Squares of differential operators for a position-dependent mass

(a) On the line, with p = −i d/dx, let H = (1/2)px²p + p² + 3x² − 2x. Enclose E₀, the infimum of ⟨H⟩.
(b) As in (a), with H = (1/2)px²p + p² + 3x² − 3x.

Bounds are rounded outwards (lower ones down, upper ones up). Gaps and percentages come from the rounded numbers as printed.

(a) H is real, so take ψ real. Products are reduced by parts: ∫fψψ′ = −½∫f′ψ².

The squares
  (1/2)‖xψ′‖² = ⟨(1/2)px²p⟩
  ‖ψ′ + (27/16)xψ − (9/16)ψ‖² = ⟨p² + (729/256)x² − (243/128)x − 351/256⟩
  (39/256)‖xψ − (1/3)ψ‖² = ⟨(39/256)x² − (13/128)x + 13/768⟩
add up to ⟨H − 65/48⟩, so E₀ ≥ 65/48 > 1.354.

Mixing xψ′ into the squares does better:
  (1/2)‖xψ′ + (2/3)xψ + (1/2)ψ‖² = ⟨(1/2)px²p + (2/9)x² − (1/3)x − 1/8⟩
  ‖ψ′ + (5/3)xψ − (1/2)ψ‖² = ⟨p² + (25/9)x² − (5/3)x − 17/12⟩
These add up to ⟨H − 37/24⟩, so E₀ ≥ 37/24 > 1.541.

The state e^(−3(x − 1/4)²/4) has ⟨px²p⟩ = 51/64, ⟨p²⟩ = 3/4, ⟨x²⟩ = 19/48 and ⟨x⟩ = 1/4, so E₀ ≤ 51/128 + 3/4 + 19/16 − 1/2 = 235/128 < 1.836.

So 1.541 ≤ E₀ ≤ 1.836, a gap of 16% of the height above the least value of H's Weyl symbol (1.87). Numerically (uncertified) E₀ ≈ 1.7878. On the same scale the lower bounds 1.354 and 1.541 miss it by 23% and 13%, and the upper by 2.6%.

(b) The squares
  (1/2)‖xψ′‖² = ⟨(1/2)px²p⟩
  ‖ψ′ + (17/10)xψ − (17/20)ψ‖² = ⟨p² + (289/100)x² − (289/100)x − 391/400⟩
  (11/100)‖xψ − (1/2)ψ‖² = ⟨(11/100)x² − (11/100)x + 11/400⟩
add up to ⟨H − 19/20⟩, so E₀ ≥ 19/20 = 0.95.

Mixing xψ′ into the squares does better:
  (1/2)‖xψ′ + (4/5)xψ + (3/20)ψ‖² = ⟨(1/2)px²p + (8/25)x² − (17/25)x − 51/800⟩
  ‖ψ′ + (8/5)xψ − (7/10)ψ‖² = ⟨p² + (64/25)x² − (56/25)x − 111/100⟩
  (3/25)‖xψ − (1/3)ψ‖² = ⟨(3/25)x² − (2/25)x + 1/75⟩
These add up to ⟨H − 557/480⟩, so E₀ ≥ 557/480 > 1.16.

The state e^(−3(x − 1/2)²/4) has ⟨px²p⟩ = 15/16, ⟨p²⟩ = 3/4, ⟨x²⟩ = 7/12 and ⟨x⟩ = 1/2, so E₀ ≤ 15/32 + 3/4 + 7/4 − 3/2 = 47/32 < 1.47.

So 1.16 ≤ E₀ ≤ 1.47, a gap of 16% of the height above the least value of H's Weyl symbol (1.91). Numerically (uncertified) E₀ ≈ 1.414. On the same scale the lower bounds 0.95 and 1.16 miss it by 24% and 13%, and the upper by 2.9%.